Which solvable potential comes closest to a power-law potential?

In the continuum in three dimensions, H = −∇² + V(r) (ħ = 1, mass ½), with V(r) = √r. With n radial nodes, bound the levels (n = 0, ℓ = 3), (n = 3, ℓ = 0), (n = 0, ℓ = 6) and (n = 2, ℓ = 3) by pointwise comparison with solvable potentials. Errors, in brackets, are relative to the kinetic energy.

Bounds are rounded outwards (lower ones down, upper ones up). Errors and the gap come from the printed numbers.

Let U be V plus the centrifugal term. If U − W ≥ c everywhere, min–max puts each level above c plus W's level, and U − W ≤ c puts it below. Each c is proved in interval arithmetic, for rounded parameters. Only some of the forms tried are listed. On each side the last is the best, leaving aside any that barely improves on a simpler one. Errors are measured from the middle of the node count's interval.

For n = 0, ℓ = 3, U = √r + 12/r², and a validated node count gives 2.95445 < E < 2.95446, with a kinetic energy near 0.591.
- The Coulomb form, W = s(s − 1)/r² − b/r, has the level −b²/(2n + 2s)². With s = 4 and b = 6.04: W = 12/r² − 6.04/r and U − W ≥ 3.4417, tightest at r ≈ 5.3. Adding −(6.04/8)² ≈ −0.5700 gives E ≥ 2.871 (14%).
- The Pöschl–Teller form, W = α²s(s − 1)/sinh²(αr) − α²b(b + 1) sech²(αr), has the level −α²(b − s − 2n)² if b > s + 2n. With α = 0.11, s = 3.53 and b = 12.6: W = 0.10806389/sinh²(0.11r) − 2.073456 sech²(0.11r) and U − W ≥ 3.94492, tightest at r ≈ 4.2. Adding −(0.11·9.07)² ≈ −0.99541 gives E ≥ 2.9495 (0.84%).
- From below, the search found no gain from moving s away from 4 in the Coulomb form.
- The oscillator form, W = s(s − 1)/r² + b²r², has the level b(4n + 2s + 1). With s = 4 and b = 0.133: W = 12/r² + 0.017689r² and U − W ≤ 1.8134, tightest at r ≈ 5.8. Adding 0.133·9 ≈ 1.1970 gives E ≤ 3.011 (9.6%).
- The trigonometric Rosen–Morse form, W = s(s − 1)α²/sin²(αr) − bα cot(αr), has the level −b²/(2n + 2s)² + α²(n + s)² inside a wall at π/α. With α = 0.16, s = 5 and b = 6.87: W = 0.512/sin²(0.16r) − 1.0992 cot(0.16r) and U − W ≤ 2.79079, tightest at r ≈ 3.9 and 7.0. Adding 0.8² − (6.87/10)² ≈ 0.16803 gives E ≤ 2.9589 (0.75%).
- From above, the search found no gain from moving s away from 4 in the oscillator form.
The gap is 1.6%. This is how far the two best curves lie from U:
r | 2.9 | 4.1 | 5.6 | 7.3 | 9.1
probability inside r | 2% | 14% | 50% | 86% | 98%
Pöschl–Teller, below | 0.03424 | 0.00005 | 0.00285 | 0.00090 | 0.00804
trigonometric Rosen–Morse, above | 0.02091 | 0.00021 | 0.00200 | 0.00035 | 0.02132

For n = 3, ℓ = 0, U = √r, and a validated node count gives 3.4521 < E < 3.4522, with a kinetic energy near 0.690.
- Pöschl–Teller, with α = 0.14, s = 0.85 and b = 11.2: W = −0.002499/sinh²(0.14r) − 2.678144 sech²(0.14r) and U − W ≥ 3.7374, tightest at r ≈ 0.82 and 9.4. Adding −(0.14·4.35)² ≈ −0.3709 gives E ≥ 3.366 (12%).
- Oscillator, with s = 1 and b = 0.0993: W = 0.00986049r² and U − W ≤ 2.2034, tightest at r ≈ 8.6. Adding 0.0993·15 ≈ 1.4895 gives E ≤ 3.693 (35%).
- Trigonometric Rosen–Morse, with α = 0.18, s = 2.13 and b = 4.25: W = 0.07798356/sin²(0.18r) − 0.765 cot(0.18r) and U − W ≤ 2.9023, tightest at r ≈ 1.4 and 10. Adding 0.9234² − (4.25/10.26)² ≈ 0.6811 gives E ≤ 3.584 (19%).

For n = 0, ℓ = 6, U = √r + 42/r², and a validated node count gives 3.65155 < E < 3.65156, with a kinetic energy near 0.730.
- Coulomb, with s = 7 and b = 11.9: W = 42/r² − 11.9/r and U − W ≥ 4.3146, tightest at r ≈ 8.3. Adding −(11.9/14)² ≈ −0.7225 gives E ≥ 3.592 (8.2%).
- Pöschl–Teller, with α = 0.076, s = 6.32 and b = 20.1: W = 0.1942029824/sinh²(0.076r) − 2.44965936 sech²(0.076r) and U − W ≥ 4.74665, tightest at r ≈ 6.6 and 10. Adding −(0.076·13.78)² ≈ −1.09680 gives E ≥ 3.6498 (0.24%).
- Oscillator, with s = 7 and b = 0.0974: W = 42/r² + 0.00948676r² and U − W ≤ 2.2319, tightest at r ≈ 8.8. Adding 0.0974·15 ≈ 1.4610 gives E ≤ 3.693 (5.7%).
- Trigonometric Rosen–Morse, with α = 0.1, s = 8.82 and b = 14.1: W = 0.689724/sin²(0.1r) − 1.41 cot(0.1r) and U − W ≤ 3.51521, tightest at r ≈ 6.6. Adding 0.882² − (14.1/17.64)² ≈ 0.13901 gives E ≤ 3.6543 (0.38%).

For n = 2, ℓ = 3, U = √r + 12/r², and a validated node count gives 3.7027 < E < 3.7028, with a kinetic energy near 0.741.
- Coulomb, with s = 4 and b = 9.91: W = 12/r² − 9.91/r and U − W ≥ 4.0593, tightest at r ≈ 7.3. Adding −(9.91/12)² ≈ −0.6820 gives E ≥ 3.377 (44%).
- Pöschl–Teller, with α = 0.09, s = 3.53 and b = 17.2: W = 0.07234029/sinh²(0.09r) − 2.535624 sech²(0.09r) and U − W ≥ 4.4429, tightest at r ≈ 3.5 and 11. Adding −(0.09·9.67)² ≈ −0.7574 gives E ≥ 3.685 (2.4%).
- Oscillator, with s = 4 and b = 0.0909: W = 12/r² + 0.00826281r² and U − W ≤ 2.3371, tightest at r ≈ 9.7. Adding 0.0909·17 ≈ 1.5453 gives E ≤ 3.883 (24%).
- Trigonometric Rosen–Morse, with α = 0.12, s = 5.54 and b = 9.9: W = 0.36218304/sin²(0.12r) − 1.188 cot(0.12r) and U − W ≤ 3.3358, tightest at r ≈ 3.8 and 12. Adding 0.9048² − (9.9/15.08)² ≈ 0.3877 gives E ≤ 3.724 (2.9%).

By these comparisons, the step from (n = 0, ℓ = 3) up to (n = 3, ℓ = 0) is between 0.40 and 0.64, which proves their order.